Sturmian bounds for He₂H₆⁹⁺ as a piece of the face-centred cubic lattice

Nuclei 1–8, of charges 2, 1, 1, 1, 1, 1, 1, 2, are fixed at (0,1,0), (1,1,1), (1,2,0), (1,3,1), (2,0,1), (2,1,2), (2,2,1) and (3,2,2), in units of 1.5/√2. An electron in ℝ³, at distances r₁, …, r₈ from them, has H = −½Δ − 2/r₁ − 1/r₂ − … − 1/r₇ − 2/r₈ in atomic units. We enclose its ground energy E.

Bounds are rounded outwards (lower ones down, upper ones up), and the ratios Mv/v up for E's lower bound and down for its upper one. Gaps and percentages of −E come from the printed bounds.

The point group Ci makes the sites within {1,8}, {2,7}, {3,6} and {4,5} equivalent. The table gives the distances Rᵢⱼ, the potential of the other charges Zⱼ, and ⟨H⟩ (rounded up) in each nucleus's own 1s orbital. Distances, overlaps and matrices are shown rounded, but used unrounded.
site | to 1 | to 2 | to 3 | to 4 | to 5 | to 6 | to 7 | to 8 | Σ Zⱼ/Rᵢⱼ | 1s energy
1 | 0 | 1.5 | 1.5 | 2.60 | 2.60 | 3 | 2.60 | 3.97 | 3.33 | −5.31
2 | 1.5 | 0 | 1.5 | 2.12 | 1.5 | 1.5 | 1.5 | 2.60 | 5.24 | −5.20
3 | 1.5 | 1.5 | 0 | 1.5 | 2.60 | 2.60 | 1.5 | 3 | 4.77 | −4.83
4 | 2.60 | 2.12 | 1.5 | 0 | 3.35 | 2.60 | 1.5 | 2.60 | 4.03 | −4.30
Site 1 gives E ≤ −5.31, and merging all 10 units of charge gives E ≥ −50.

In the inner product of −½Δ + k²/2, k/rᵢ = Σₙ Pᵢₙ/n, where Pᵢₙ projects on the n² Sturmians of shell n about site i (hydrogen orbitals, all with exponent k). So H ≥ −k²/2 exactly when K = Σ ZᵢPᵢₙ/n is at most k (Birman–Schwinger). Past shell N, replacing 1/n by 1/(N+1) raises K and gives a lower bound on E, while replacing it by 0 gives an upper bound. As Σₙ Pᵢₙ = 1, either leaves a finite matrix.

For N = 1, K ≤ 5 + ½Σ ZᵢPᵢ₁, and that sum's nonzero eigenvalues are those of Mᵢⱼ = S(Rᵢⱼ)Zⱼ, with the overlap S(R) = (1+kR)e^(−kR). For a positive v, the top one lies between the least and greatest (Mv)ᵢ/vᵢ (Collatz–Wielandt). At k = 6.1, S(1.5) = 0.0011 and the rest are under 0.0005. With v = 1 the greatest ratio is 2.003. So K ≤ 5 + 2.003/2 ≤ 6.1, and E ≥ −18.605.
For the upper bound, K ≥ Σ ZᵢPᵢ₁. At k = 2.15, S(1.5) = 0.168, S(2.12) = 0.058, S(2.60) = 0.025, S(3) = 0.012, S(3.35) = 0.0061 and S(3.97) = 0.0019. Here are M, with its columns summed over equivalent sites, and a v:
M | 1,8 | 2,7 | 3,6 | 4,5 | v | Mv/v
1 | 2.004 | 0.193 | 0.180 | 0.049 | 4 | 2.202
2 | 0.385 | 1.168 | 0.336 | 0.226 | 2 | 2.387
3 | 0.359 | 0.336 | 1.025 | 0.193 | 2 | 2.175
4 | 0.099 | 0.226 | 0.193 | 1.006 | 1 | 2.238
So K reaches 2.175 ≥ 2.15, and E ≤ −2.31125.

More shells, with k tuned, give these bounds in interval arithmetic. Only functions invariant under Ci are needed, as the ground state is positive.
N | functions | tail 10/(N+1) | lower | upper | gap/(−E) | time
1 | 4 | 5 | −18.1 | −2.4 | 262% | 40 ms
2 | 20 | 10/3 | −10.9 | −3.3 | 127% | 40 ms
3 | 56 | 5/2 | −8.08 | −4.40 | 61% | 40 ms
4 | 120 | 2 | −6.81 | −5.21 | 27% | 60 ms
6 | 364 | 10/7 | −6.12 | −5.87 | 4.2% | 0.2 s
8 | 816 | 10/9 | −6.044 | −5.967 | 1.3% | 0.9 s
10 | 1540 | 10/11 | −6.027 | −5.988 | 0.65% | 4.9 s
From N = 6 to 10 the gap falls like N^−3.6. The upper bound passes site 1's −5.31 by N = 6. An uncertified Ritz calculation in 398 Gaussians gives −6.011.

A cut only misprices the weight beyond it. Here, uncertified, are the N = 10 trial state's weights ⟨Pᵢₙ⟩ in percent, the Gaussians' ⟨1/rᵢ⟩ = −∂E/∂Zᵢ, and the same derivative of the N = 2 lower bound.
site | n=1 | 2 | 3 | 4 | 5 | 6 | n>6 | ⟨1/rᵢ⟩ | at N=2
1 | 7.2 | 9.6 | 16.5 | 21.8 | 19.4 | 12.3 | 13.2 | 0.648 | 3.10
2 | 18.7 | 30.2 | 27.5 | 14.9 | 4.7 | 1.6 | 2.4 | 0.958 | 1.55
3 | 7.8 | 20.0 | 28.9 | 23.4 | 11.3 | 4.4 | 4.2 | 0.736 | 1.55
4 | 1.6 | 7.9 | 22.4 | 32.6 | 23.0 | 7.8 | 4.7 | 0.551 | 1.55
So ⟨−½Δ⟩ ≈ −6.011 + 4×0.648 + 2×0.958 + 2×0.736 + 2×0.551 ≈ 1.1. Cutting only some sites from 8 shells to 2 drops the lower bound from −6.044 to −6.982 for {1,8} (16% of −E), −6.618 for {4,5} (9.6%), −6.445 for {3,6} (6.7%) and −6.376 for {2,7} (5.5%).

Changing the charge of {4,5}, at N = 8:
charge | E
0.25 | [−5.26, −5.15]
0.5 | [−5.515, −5.422]
0.75 | [−5.776, −5.691]
1 | [−6.044, −5.967]
1.25 | [−6.321, −6.250]
1.5 | [−6.607, −6.540]
E is concave in it, with slope −2⟨1/r₄⟩. So the chords from 1 to 0.25 and 1.5 prove 0.47 ≤ ⟨1/r₄⟩ ≤ 0.640.